A four-state model of the dipole moment μ_z of HSiC⁻, bounded by hand

HSiC⁻ is linear, in the order H–Si–C along z. It has Si–H = 1.52 Å and Si–C = 1.69 Å. Take the Coulomb Hamiltonian Ĥ of 8 electrons (14 more are frozen) in 7 orbitals: 6σ² 7σ² 2π⁴ of Hartree–Fock (RHF) in aug-cc-pVDZ, and the span of their 3 most occupied MP2 natural virtuals. A is the dipole moment μ_z, Σqz over all charges q, about the centre of nuclear charge (in D).

Keep only the RHF determinant Φ and the normalized parts 2π² → 3π² of ĤΦ, 2π → 3π of AΦ and 7σ 2π → 3π 8σ of ĤΦ. In that order, rounding defines a finite model. With rows separated by semicolons, the energy above Φ's, in 0.01 Eh, is
H = [0, 21, 0, 19; 21, 73, −7, 22; 0, −7, 44, −4; 19, 22, −4, 81],
and A = −4.79 + 0.1B, with
B = [0, 0, 81, 0; 0, 3, 98, 0; 81, 98, 2, 47; 0, 0, 47, 57].
Enclose ⟨B⟩ in the lowest eigenvector ψ of H, whose eigenvalue is E₀. Bounds are rounded outwards.

The bounds on s² and 2sΔ, and the second proof's energy U, are rounded up before they are used. Widths and the percentage come from the printed numbers.

Without its first row and column, H has Gershgorin discs that start at 73 − 7 − 22 = 44, 44 − 7 − 4 = 33 and 81 − 22 − 4 = 55. By interlacing, its second eigenvalue is at least β = 33. The discs of B give −224 ≤ B ≤ 228. A trial vector with mean energy U and variance σ² is within an angle of ψ whose sine s obeys s² ≤ σ²/(σ² + (β − U)²). If B has mean b and variance Δ² in it, splitting ψ along and across it gives b − 2sΔ − s²(b + 224) ≤ ⟨B⟩ ≤ b + 2sΔ + s²(228 − b).

Φ itself has U = b = 0, σ² = 21² + 19² = 802 and Δ² = 81² = 6561. So s² ≤ 802/(802 + 33²) ≈ 0.425, 2sΔ ≤ 106, and ⟨B⟩ lies in [−202, 203].

First-order perturbation theory gives (1, −21/73, 0/44, −19/81), and 20 times that rounds to v = (20, −6, 0, −5). Then v·v = 461, Hv = (−221, −128, 62, −157) and Bv = (0, −18, 797, −285), so U = −2867/461 ≈ −6.2191, σ² = 93718/461 − U² ≈ 164.62, b = 1533/461 ≈ 3.325 and Δ² = 716758/461 − b² ≈ 1544. So s² ≤ 164.62/(164.62 + 39.219²) ≈ 0.0967, 2sΔ ≤ 24.5, and ⟨B⟩ lies in [−44, 50].

Correcting each entry but the first by its residual over H_ii − U gives (20, −6 + 165.3/79.2, −62/50.2, −5 + 188.1/87.2), and 5 times that rounds to v = (100, −20, −6, −14). Then v·v = 10632, Hv = (−686, 374, −68, 350) and Bv = (−486, −648, 5470, −1080), so U = −80572/10632 ≈ −7.5783, σ² = 737596/10632 − U² ≈ 11.945, b = −53340/10632 ≈ −5.017 and Δ² = 31743400/10632 − b² ≈ 2960. So s² ≤ 11.945/(11.945 + 40.578²) ≈ 0.00721, 2sΔ ≤ 9.25, and ⟨B⟩ lies in [−16, 6].

A second proof needs no gap. If H + λB − L is positive, its mean in ψ gives λ⟨B⟩ ≥ L − E₀ ≥ L − U, with U = −7.578 from the last v. Each L is just under the lowest eigenvalue of H + λB, found numerically, at the best of 12 round λ of each sign. For λ = 0.05 and L = −7.938 that matrix is [7.938, 21, 4.05, 19; 21, 81.088, −2.1, 22; 4.05, −2.1, 52.038, −1.65; 19, 22, −1.65, 91.788]. Eliminating from the last row up, exactly but shown rounded, leaves [4.005, 16.446, 4.3915; 16.446, 75.815, −1.7045; 4.3915, −1.7045, 52.0083], then [3.6342, 16.59; 16.59, 75.7591], and finally 3.6342 − 16.59²/75.7591 ≈ 0.001. All pivots are positive, so ⟨B⟩ ≥ (−7.938 + 7.578)/0.05 = −7.2.

For λ = −0.05 and L = −7.684 that matrix is [7.684, 21, −4.05, 19; 21, 80.534, −11.9, 22; −4.05, −11.9, 51.584, −6.35; 19, 22, −6.35, 85.834]. Eliminating from the last row up, exactly but shown rounded, leaves [3.4782, 16.1301, −2.6444; 16.1301, 74.8952, −10.2724; −2.6444, −10.2724, 51.1142], then [3.3414, 15.5987; 15.5987, 72.8308], and finally 3.3414 − 15.5987²/72.8308 ≈ 0.0005. All pivots are positive, so ⟨B⟩ ≤ (−7.684 + 7.578)/(−0.05) = 2.12.

The second proof's interval is 2.4 times narrower than the first proof's best. Together they put ⟨B⟩ in [−7.2, 2.12], and this model's ⟨A⟩ in [−5.51, −4.578] D. Diagonalization (uncertified) gives E₀ = −7.688, a second eigenvalue of 42.7 against β = 33, and ⟨B⟩ = −2.554, of whose size the width is 365%. With all ¹A₁ states of these orbitals, ⟨A⟩ would be −4.60; the bounds cover neither the truncation nor the rounding.